Gap of an XYZ ferromagnet at its factorizing field on the stack of kagome layers

Spins ½ sit on the stack of kagome layers (each site has 4 in-plane bonds and 2 interlayer bonds). H sums a term h over the bonds: P + (1/2)Q on in-plane bonds and P + Q on interlayer bonds, where P projects on |↑↑⟩ − 3|↓↓⟩ and Q on the singlet. Bound the least nonzero level Δ in the limit of large tori.

All bounds are rounded outwards (lower ones down, upper ones up). The percentage width comes from the printed bounds.

In Pauli matrices, h = 3/8 − (11/40)XX′ + (1/40)YY′ + (1/8)ZZ′ − (1/5)(Z + Z′) on in-plane bonds and h = 1/2 − (2/5)XX′ − (1/10)YY′ − (1/5)(Z + Z′) on interlayer bonds. The two uniform products of |↑⟩ ± (√3/3)|↓⟩ have zero energy, and overlap by 1/2 per site.

Upper bounds. Call one ground state's spin 0 and the orthogonal spin 1. Then h on in-plane bonds gives 01 the energy 11/20 and 11 the energy 2/5, with amplitude 1/20 for 01 ↔ 10 and −√3/5 for 01 ↔ 11; h on interlayer bonds gives 01 the energy 4/5 and 11 the energy 2/5, with amplitude −1/5 for 01 ↔ 10 and −√3/5 for 01 ↔ 11. Waves of a few flips become orthogonal to both ground states on large tori. One flip spread evenly over all sites costs 4 × 3/5 + 2 × 3/5 = 18/5. The normalized uniform waves of one flip, two on in-plane bonds and two on interlayer bonds have the matrix [[18/5,−2√6/5,−2√3/5], [−2√6/5,7,0], [−2√3/5,0,32/5]], whose lowest level gives Δ ≤ 3.20. The best one-flip Bloch wave found gives Δ ≤ 3.31. Bloch waves of all configurations within 1, 2, 3 moves of one flip (12, 80, 611 per cell, 0.2 s) give 3.10, 3.08, 3.07, and 92.5% of the best one's weight is on single flips. Allowing up to 4 moves gains nothing in the first 3 digits.

Lower bounds come from H² ≥ γH. In H², products of disjoint bonds are ≥ 0, and adjacent ones obey {h,h′} ≥ −c(h + h′), with c set by the worse parity sector of three spins:
in-plane then in-plane, on ↑↑↑, ↓↓↑, ↓↑↓, ↑↓↓: h + h′ = [[4,−6,0,−6], [−6,23,−5,0], [0,−5,10,−5], [−6,0,−5,23]]/20, {h,h′} = [[8,−42,60,−42], [−42,180,−115,61], [60,−115,50,−115], [−42,61,−115,180]]/400, c = (−7 + 3√41)/40 ≤ 0.306
in-plane then interlayer, on ↑↑↑, ↓↓↑, ↓↑↓, ↑↓↓: h + h′ = [[4,−6,0,−6], [−6,28,−10,0], [0,−10,15,−5], [−6,0,−5,23]]/20, {h,h′} = [[4,−36,45,−21], [−36,180,−115,43], [45,−115,50,−70], [−21,43,−70,90]]/200, c = 0.3821 ≤ 0.383
interlayer then interlayer, on ↑↑↑, ↓↓↑, ↓↑↓, ↑↓↓: h + h′ = [[2,−3,0,−3], [−3,14,−5,0], [0,−5,10,−5], [−3,0,−5,14]]/10, {h,h′} = [[1,−9,15,−9], [−9,45,−35,17], [15,−35,25,−35], [−9,17,−35,45]]/50, c = 2/5
Also (1/2)h ≤ h² ≤ h on in-plane bonds and h² = h on interlayer bonds. So the weakest bonds, the in-plane ones, are left with γ = 1/2 − 6 × 0.306 − 4 × 0.383 ≈ −2.9, which proves nothing.

Knabe's argument squares the star of bonds at each site, which counts each adjacent pair once and each h² twice. The star of 6 has gap ≥ 0.477. Then each bond is left with γ = 0.477 + 0.477 − 1 ≈ −0.046, which proves nothing.
The triangles of bonds have gap 17/20. Square each instead, correct the count of h², and pay c for the adjacent pairs left over. Then the weakest bonds, the interlayer ones, are left with γ = 1 − 8 × 0.383 − 2 × 2/5 ≈ −2.9, which proves nothing.

A semidefinite program instead splits H² − γH, sharing out its nearby products and each P and Q among clusters so that every cluster's operator is ≥ 0:
clusters added | shapes so far | unknown weights | Δ ≥ | seconds
three connected sites | 4 | 10 | fails (≈ −2.1) | 0.03
a site with its neighbours and all their mutual bonds | 5 | 24 | 0.339 | 0.2
loops of 3, 4 and 6 sites | 7 | 36 | 0.664 | 0.3
all connected sets of 4 | 19 | 122 | 0.665 | 0.5
all connected sets of 5 | 64 | 701 | 0.995 | 2
two loops with a common bond, up to 7 sites | 68 | 765 | 1.48 | 3
Without the products of disjoint bonds, the last row would give 0.300.

So 1.48 ≤ Δ ≤ 3.07, a width of 52% of the upper bound.